Quantum Max Cut on a graph with 12 vertices and 18 edges

On 12 qubits, hᵢⱼ = (1 − SWAPᵢⱼ)/2 projects on a singlet. Bound the top eigenvalue λ of Σ hᵢⱼ over the 18 edges 1–2, 1–3, 2–3, 2–12, 3–4, 3–8, 4–5, 4–11, 5–6, 5–7, 6–7, 7–8, 7–12, 8–9, 9–10, 9–11, 10–11, 11–12.

Bounds are rounded outwards (lower ones down, upper ones up). Percentages come from the printed bounds, and the share of λ that the matching achieves is rounded down.

Any state's score bounds λ from below. A maximum cut, {1,4,6,8,10,12} | {2,3,5,7,9,11}, misses 2–3, 5–7, 9–11, and scores 15/2 as a product state. Singlets on the matching 1–2, 3–8, 4–5, 6–7, 9–10, 11–12 leave 1/4 on the other edges, and score 6 + 12/4 = 9.

From above, a star of d edges has Σh ≤ (d+1)/2, so the positive parts of 2⟨h⟩ − 1 form a fractional matching. Its dual, yᵢ + yⱼ ≥ 1 with y = 1/2 on every vertex, gives λ ≤ (18 + 6)/2 = 12.

Squares of Hermitian operators are nonnegative, and expand by h² = h and {hᵢⱼ, hᵢₖ} = (hᵢⱼ + hᵢₖ − hⱼₖ)/2. Images are under the 6 symmetries generated by (4 8)(5 9)(6 10)(7 11) and (1 10)(2 9)(3 11)(8 12).
  (2 − (h₂,₁₂ + h₇,₁₂ + h₁₁,₁₂))² = 4 − 2(h₂,₁₂ + h₇,₁₂ + h₁₁,₁₂) − 0.5(h₂,₇ + h₂,₁₁ + h₇,₁₁), weight 3, 3 images
  (3 − 2(h₁,₂ + h₁,₃ + h₂,₃))² = 9 − 6(h₁,₂ + h₁,₃ + h₂,₃), weight 1, 3 images
The weighted sum is ≥ 0, with constant 3×3×4 + 3×9 = 63. Dropping non-edges, each coefficient of −h should reach 6:
  1–2, 5–6, 9–10: 6
  1–3, 6–7, 10–11: 6
  2–3, 5–7, 9–11: 6
  2–12, 4–5, 8–9: 3×2 = 6
  3–4, 3–8, 4–11, 7–8, 7–12, 11–12: 3×2 = 6
So λ ≤ 63/6 = 10.5.

Diagonalization certifies 10.05544 ≤ λ ≤ 10.05545. Measured from the lower end, the stars are 19% off and these squares 4.4%. At level k of a hierarchy, a semidefinite program finds the best sum of squares of degree-k polynomials in Paulis or swaps:
  Pauli level 1 (16 moments): λ ≤ 13.6308, 36% off
  swap level 1 (286 moments): λ ≤ 10.2717, 2.2% off
  Pauli level 2 (286 moments, 0.2 s): λ ≤ 10.1318, 0.76% off
  swap level 1 plus products of two edges (1044 moments, 2 s): λ ≤ 10.05569, 0.0025% off

Uncertified ⟨h⟩ at swap level 1 (in brackets, the top eigenstate), for one edge of each symmetry class: 0.74 (0.83) on 1–2, 0.61 (0.53) on 1–3, 0.15 (0.10) on 2–3, 0.67 (0.62) on 2–12, 0.63 (0.64) on 3–4.

Total spin 6 scores 0. For each lower total spin S, the top eigenvalue, and its bound from swap level 1 with ⟨hS²⟩ = S(S+1)⟨h⟩ imposed:
  S = 5, irrep [11,1], dimension 12 − 1 = 11: x/2 ≈ 2.866, where x² − 8x + 13 = 0; bound 2.997
  S = 4, irrep [10,2], dimension 66 − 12 = 54: 5.505; bound 5.793
  S = 3, irrep [9,3], dimension 220 − 66 = 154: 7.648; bound 7.915
  S = 2, irrep [8,4], dimension 495 − 220 = 275: 8.685; bound 9.313
  S = 1, irrep [7,5], dimension 792 − 495 = 297: 9.588; bound 10.103
  S = 0, irrep [6,6], dimension 924 − 792 = 132: 10.055; bound 10.265
Only S = 0 and 1 have bounds reaching λ.

By the printed squares alone, the matching achieves 9/10.5 ≥ 85.7% of λ.